The one-dimensional soft-Coulomb model of [Li–He]⁺

Four electrons on a continuous line repel by w(r) = 1/√(r² + 1), in atomic units. Fixed nuclei of charges 3 and 2 at x = −1 and 1 attract each with v(x) = −3/√((x + 1)² + 1) − 2/√((x − 1)² + 1). E is the lowest singlet, and E′ the second singlet. Nuclear repulsion is not included.

Bounds, including those on v and orbital energies, are rounded outwards (lower ones down, upper ones up). Gaps come from the printed numbers.

Cutting the line at ±15 with Neumann conditions can only lower E, and v ≥ −0.339 outside. With one, two, three or four electrons out there, their repulsion dropped and the rest bounded as below, the energy is at least −7.634 − 0.339 = −7.973, −6.058 − 2 × 0.339 = −6.736, −3.395 − 3 × 0.339 = −4.412 or −4 × 0.339 = −1.356. So a lower bound for |x| < 15 holds on the whole line, up to −7.973.

At the nuclei, v(−1) = −3 − 2/√5 = −3.894 and v(1) = −3/√5 − 2 = −3.342. Inside the cuts, orbitals 1 to 4 have energies of at least −3.395, −2.658, −1.912, −1.392. Dropping w gives E ≥ −2 × 3.395 − 2 × 2.658 = −12.106.

A preliminary trial state gives E ≤ −8.63. Bazley's inequality w ≥ P[P(w + c)⁻¹P]⁻¹P − c holds for any projection P and shift c > 0. If P keeps the orbital products with energy under the cutoff −8.63 + 6c, all others stay at or above −8.63, and a finite matrix gives the bound. Projected singly, the pairs in the orbitals (1,1,2,2), even or odd under exchange, would trade means for harmonic means:
pair | number | ⟨w⟩ | 1/⟨1/(w + 0.1)⟩ − 0.1
(1,1) even | 1 | 0.758 | 0.704
(1,2) odd | 3 | 0.625 − 0.116 ≈ 0.509 | 0.470
(1,2) even | 1 | 0.625 + 0.116 ≈ 0.741 | 0.679
(2,2) even | 1 | 0.621 | 0.521
First order is about −12.106 + 0.758 + 3 × 0.509 + 0.741 + 0.621 ≈ −8.459. The cutoff −8.03 keeps 113 singlets and gives −8.649. The best trial state's main configurations in the first eight orbitals have these uncertified weights.
orbitals | energy | in that matrix's lowest state | in the best trial state
(1,1,2,2) | −2 × 3.395 − 2 × 2.658 = −12.106 | 0.8577 | 0.8529
(1,1,2,4) | −2 × 3.395 − 2.658 − 1.392 = −10.840 | 0.0841 | 0.0870
(1,2,2,3) | −3.395 − 2 × 2.658 − 1.912 = −10.623 | 0.0438 | 0.0446
(1,1,3,3) | −2 × 3.395 − 2 × 1.912 = −10.614 | 0.0066 | 0.0070
(1,1,2,3) | −2 × 3.395 − 2.658 − 1.912 = −11.360 | 0.0057 | 0.0057
(1,2,3,4) | −3.395 − 2.658 − 1.912 − 1.392 = −9.357 | 0.0004 | 0.0005
(1,1,4,4) | −2 × 3.395 − 2 × 1.392 = −9.574 | 0.0003 | 0.0004
all others | – | 0.0014 | 0.0019

Rayleigh–Ritz with walls at ±15 gives upper bounds, and gaps are relative to w's effect, 3.47.
c | cutoff | Neumann states | lower | upper | gap | time
0.1 | −8.03 | 113 | −8.649 | −8.633 | 0.46% | 90 ms
0.3 | −6.83 | 377 | −8.6406 | −8.6351 | 0.16% | 0.24 s
0.5 | −5.63 | 996 | −8.6380 | −8.6355 | 0.072% | 0.98 s
So −8.6380 ≤ E ≤ −8.6355. Removing electrons in turn (the least spin is lowest, by Lieb–Mattis) leaves [Li–He]²⁺ in [−7.63256, −7.63192], costing 1.00294 to 1.00608, then [Li–He]³⁺ in [−6.05712, −6.05710], costing 1.57480 to 1.57546, then [Li–He]⁴⁺ in [−3.39456, −3.39455], costing 2.66254 to 2.66257.

The same method encloses the other state.
state | bound without w (inside the cuts) | main orbitals and weight | lower | upper | minus E
second singlet | −11.360 | (1,1,2,3), 58% | −8.0795 | −8.0774 | [0.5560, 0.5606]

Moving the two nuclei gives:
distance | nuclear repulsion | that plus E | E′ − E
1 | 6w(1) = 4.2426 | [−5.0889, −5.0816] | [0.5090, 0.5229]
1.5 | 6w(1.5) = 3.3282 | [−5.6655, −5.6592] | [0.5369, 0.5490]
2 | 6w(2) = 2.68328 | [−5.9548, −5.9522] | [0.5560, 0.5606]
2.5 | 6w(2.5) = 2.2283 | [−6.0865, −6.0815] | [0.5478, 0.5599]
3.5 | 6w(3.5) = 1.6483 | [−6.1541, −6.1495] | [0.5007, 0.5129]
The total falls at each step outwards.